Glauber dynamics of the Ising ferromagnet on the ruby lattice 3.4.6.4

Every site of the ruby lattice 3.4.6.4 (each site has 2 hexagon bonds and 2 triangle bonds) has a spin + or −. A configuration's weight has a factor 5/2 per hexagon bond with equal spins and 6/5 per triangle bond with equal spins. At rate 1 each site is redrawn given the rest. Bound the generator's least nonzero decay rate Δ, for all large periodic systems whose sides are multiples of 6 cells.

All bounds and ranges are rounded outwards (lower limits down, upper ones up). The percentage width comes from the printed bounds.

Dobrushin's bound. A one-site difference between two coupled copies heals at rate 1. It spreads to a neighbour no faster than its influence, the total variation by which it changes that neighbour's law. So Δ ≥ 1 − Σ influence. Throughout, outside neighbours are treated as independent, even if shared or adjacent, which only adds cases. A site's law, as one neighbour (the partner) changes, with one row for each value of its odds:
other neighbours | odds +:− without the partner | P(+) if the partner is +, − | influence (decimals rounded up)
hexagon bond:
hexagon +, triangle ++ | 18:5 | 9/10, 36/61 | 189/610
hexagon +, triangle +− | 5:2 | 25/29, 1/2 | 21/58
hexagon +, triangle −− | 125:72 | 625/769, 25/61 | 0.4030
hexagon −, triangle ++ | 72:125 | 36/61, 144/769 | 0.4030
hexagon −, triangle +− | 2:5 | 1/2, 4/29 | 21/58
hexagon −, triangle −− | 5:18 | 25/61, 1/10 | 189/610
triangle bond:
hexagon ++, triangle + | 15:2 | 9/10, 25/29 | 11/290
hexagon ++, triangle − | 125:24 | 25/29, 625/769 | 0.0494
hexagon +−, triangle + | 6:5 | 36/61, 1/2 | 11/122
hexagon +−, triangle − | 5:6 | 1/2, 25/61 | 11/122
hexagon −−, triangle + | 24:125 | 144/769, 4/29 | 0.0494
hexagon −−, triangle − | 2:15 | 4/29, 1/10 | 11/290
With the largest influences rounded up, 1 − (2·0.403 + 2·11/122) gives Δ ≥ 0.0136.

Pairs. Minus the generator is a sum H of projectors hₓ = 1 − (conditional average over site x), which commute unless adjacent, so H² ≥ H + Σ{h,h′} over bonds. Also {h,h′} ≥ −c(h + h′), with c the two sites' maximal correlation given the rest. The largest distinct values:
bond | their odds without each other | joint weights | c²
hexagon | 125:72, 125:72 | [[15625,3600], [3600,5184]] | 0.16233
triangle | 6:5, 6:5 | [[36,25], [25,25]] | 275²/(61·50·61·50) = 121/14884
So the largest c on each bond equals the largest influence, and this gains nothing on Dobrushin.

The coefficient of h may depend on the other sites, which h leaves alone. An exact check shows {h,h′} + ah + a′h′ ≥ 0 with these a, listed by the site's odds without its partner, for partner +, −:
hexagon bond: 18:5 → 0.406, 0.294; 125:72 → 0.396, 0.414; 72:125 → 0.414, 0.396; 5:2 → 0.396, 0.353; 5:18 → 0.294, 0.406; 2:5 → 0.353, 0.396
triangle bond: 15:2 → 0.038, 0.039; 125:24 → 0.057, 0.049; 24:125 → 0.049, 0.057; 6:5 → 0.09, 0.091; 5:6 → 0.091, 0.09; 2:15 → 0.039, 0.038
Over its bonds, a site's a add up, for example, to 2·0.396 + 0.039 + 0.057 = 0.888 amid hexagon ++, triangle +−; 0.294 + 0.414 + 2·0.09 = 0.888 amid hexagon +−, triangle ++; 0.353 + 0.353 + 0.091 + 0.091 = 0.888 amid hexagon +−, triangle +−; 2·0.396 + 2·0.049 = 0.89 amid hexagon ++, triangle −−; 0.414 + 0.294 + 2·0.09 = 0.888 amid hexagon +−, triangle −−; 2·0.396 + 2·0.049 = 0.89 amid hexagon −−, triangle ++; 2·0.396 + 0.057 + 0.039 = 0.888 amid hexagon −−, triangle +−. The largest possible sum is 0.89, so Δ ≥ 0.11.

Clusters. A semidefinite program shares the products in H² among the bonds and the connected sets of k sites, so that each set's Σb{h,h′} + Σah is ≥ 0 for every boundary. Then Δ ≥ 1 − Σa, summed over the sets that contain a site.
k | shapes | boundary cases | Δ ≥ (each a constant) | Δ ≥ (each a depends on the neighbours) | unknowns in the latter | seconds
2 | 2 | 42 | 0.0138 | 0.113 | 24 | 0.05
3 | 3 | 259 | 0.0700 | 0.133 | 100 | 0.4
4 | 7 | 1645 | 0.109 | 0.143 | 273 | 22
Without the positive products of non-neighbours, k = 4 gives 0.137.

Upper bound. Δ ≤ ⟨H²⟩/⟨H⟩ for any test function. Take Σεₓuₓ, with u = 1, −1 on +, − and ε of one sign. With dₓ = hₓuₓ, the ratio is 1 + 2Σ_bonds Re(ε*ε′)⟨dd′⟩/Σ_sites |ε|²⟨d²⟩. Each average lies between its extremes over all boundary conditions of a surrounding patch:
patch | ⟨d²⟩ | ⟨dd′⟩ hexagon | ⟨dd′⟩ triangle | Δ ≤
8 sites (0.02 s) | 0.558 to 0.756 | −0.267 to −0.196 | −0.0524 to −0.0303 | 0.402
10 sites (0.02 s) | 0.587 to 0.729 | −0.258 to −0.2 | −0.0517 to −0.0316 | 0.365
14 sites (0.05 s) | 0.622 to 0.708 | −0.255 to −0.207 | −0.0485 to −0.0343 | 0.319
20 sites (0.8 s) | 0.646 to 0.675 | −0.241 to −0.228 | −0.0452 to −0.0376 | 0.214
Per cell, the last is 1 + (−12·0.228 − 12·0.0376)/(6·0.675). So 0.143 ≤ Δ ≤ 0.214, a width of 33% of the upper bound.